Weighted Anderson clusters for a spin-(1, ½) Heisenberg strip with two sites, two triangles and four squares per cell

Each cell n ∈ ℤ has spins aₙ and bₙ of lengths 1 and ½ (ħ = 1), and

H = Σₙ [aₙ·bₙ + bₙ·aₙ₊₂ + aₙ·aₙ₊₁ + aₙ·aₙ₊₂ + bₙ·bₙ₊₁].

Bound the ground-state energy per cell, e, by sharing each coupling among its copies in a finite cluster, equally and then optimally.

Gaps come from the printed, rounded bounds.

If the translates of K add up to H, then e is at least K's lowest level. All bounds are verified and rounded outwards. On the consecutive sites a₁, b₁, a₂, b₂, a₃ (written a₁…a₃), equal shares give

K = (1/2) (a₁·b₁ + a₂·b₂ + a₁·a₂ + a₂·a₃) + b₁·a₃ + a₁·a₃ + b₁·b₂.

For total spin 0, with a₁ + b₁ and a₁ + b₁ + a₂ of lengths (½, ½), (3/2, ½), (½, 3/2) or (3/2, 3/2), the matrix is [[−47/36, −√2/18, 4√2/9, √10/9], [−√2/18, −67/36, −1/9, 2√5/9], [4√2/9, −1/9, −19/9, −5√5/18], [√10/9, 2√5/9, −5√5/18, −49/18]]. The sectors of K begin at −3.397 for total spin 0 (4 multiplets), −3.027 for 1 (9), −1.863 for 2 (8), 0.210 for 3 (4) and 3.25 for 4 (1). The lowest is a root of 64λ⁴ + 512λ³ + 1428λ² + 1646λ + 661. So e ≥ −3.397.

The lowest multiplet has ⟨a₁·b₁⟩ = −0.001 and ⟨a₂·b₂⟩ = −0.80; ⟨a₁·a₂⟩ = −1.09 and ⟨a₂·a₃⟩ = −0.49. To first order, moving part of a positive coupling to a copy with a higher mean raises the level. Optimizing and rounding gives

K = 1.25 a₁·b₁ − 0.25 a₂·b₂ + b₁·a₃ + 0.5 a₁·a₂ + 0.5 a₂·a₃ + a₁·a₃ + b₁·b₂.

For total spin 0, with a₁ + b₁ and a₁ + b₁ + a₂ of lengths (½, ½), (3/2, ½), (½, 3/2) or (3/2, 3/2), the matrix is [[−83/36, −√2/18, 7√2/36, √10/9], [−√2/18, −49/36, −1/9, −√5/36], [7√2/36, −1/9, −161/72, −5√5/18], [√10/9, −√5/36, −5√5/18, −151/72]]. The sectors of K begin at −3.0543 for total spin 0, −2.996 for 1, −2.205 for 2, −0.208 for 3 and 3.25 for 4. So e ≥ −3.055. This cluster's −3.039 in the table below uses the shares before rounding.

Matrix-product states of bond dimension χ give e ≤ −1.875 (χ = 2), −2.110 (χ = 4), −2.202 (χ = 8), −2.259 (χ = 16), −2.276 (χ = 32) and −2.278 (χ = 48). For 8 of the 12 clusters tried, picked by their results, the table has the lower bound with equal shares, that level's total spin, and the bound with optimized shares. A gap is the distance to −2.278 as a fraction of |e| ≈ 2.278.

cluster | spins | states | equal shares | total spin | gap | optimized | gap | time
a₁…a₃ | 5 | 108 | −3.397 | 0 | 49% | −3.039 | 33% | 0.02 s
b₁…a₄ | 6 | 216 | −3.25 | degenerate | 43% | −2.916 | 28% | 0.04 s
a₁…a₄ | 7 | 648 | −3.061 | ½ | 34% | −2.672 | 17% | 0.1 s
b₁…a₅ | 8 | 1296 | −2.996 | 0 | 32% | −2.657 | 17% | 0.3 s
b₁…b₅ | 9 | 2592 | −3.069 | ½ | 35% | −2.657 | 17% | 0.6 s
a₁…a₅ | 9 | 3888 | −2.701 | 0 | 19% | −2.444 | 7.3% | 0.8 s
b₁…a₆ | 10 | 7776 | −2.712 | ½ | 19% | −2.435 | 6.9% | 1 s
b₁…b₆ | 11 | 15552 | −2.803 | 0 | 23% | −2.435 | 6.9% | 5 s

So −2.435 ≤ e ≤ −2.278. The lower bound comes from the row b₁…a₆, by a separate certificate that is not printed. Optimized, a₁…a₄ already beats the −2.701 of nine spins with equal shares.

On b₁…b₆, the rounded shares below, listed from left to right, prove e ≥ −2.441. This cluster's −2.435 in the table above uses the shares before rounding. At the optimum, some state of the lowest level gives all copies of a term one mean. The means are uncertified.

term | copies' means at equal shares | new shares | common mean at the optimum | trial state
aₙ·bₙ | −0.39, 0.20, −0.10, −0.64, −0.75 | 0.4, 0.15, 0.49, −0.04, 0 | −0.399 | −0.449
bₙ·aₙ₊₂ | −0.69, −0.32, −0.63, −0.46 | −0.04, 0.49, 0.15, 0.4 | −0.400 | −0.448
aₙ·aₙ₊₁ | −1.01, −0.26, −0.08, −1.00 | 0.12, 0.38, 0.37, 0.13 | −0.715 | −0.806
aₙ·aₙ₊₂ | −1.02, −1.18, −0.85 | 0.39, 0.22, 0.39 | −0.622 | −0.278
bₙ·bₙ₊₁ | −0.46, −0.01, −0.47, −0.35, −0.39 | 0.13, 0.37, 0.37, 0.13, 0 | −0.298 | −0.297

Periodic rings have the uncertified energies per cell −2.1879 for 5 cells (above [−2.435, −2.278]) and −2.3398 for 6 (inside).

With coupling J on bₙ·bₙ₊₁, the cluster a₁…a₃ has these rounded best shares. The upper bounds use χ ≤ 16.

J | equal-share bound | shares of aₙ·bₙ | aₙ·aₙ₊₁ | e ≥ | e ≤
0.25 | −3.176 | 1, 0 | 0.5, 0.5 | −2.781 | −2.052
0.5 | −3.230 | 1.15, −0.15 | 0.55, 0.45 | −2.821 | −2.112
1.5 | −3.629 | 1.4, −0.4 | 0.6, 0.4 | −3.342 | −2.418
2 | −3.905 | 1.4, −0.4 | 0.6, 0.4 | −3.672 | −2.587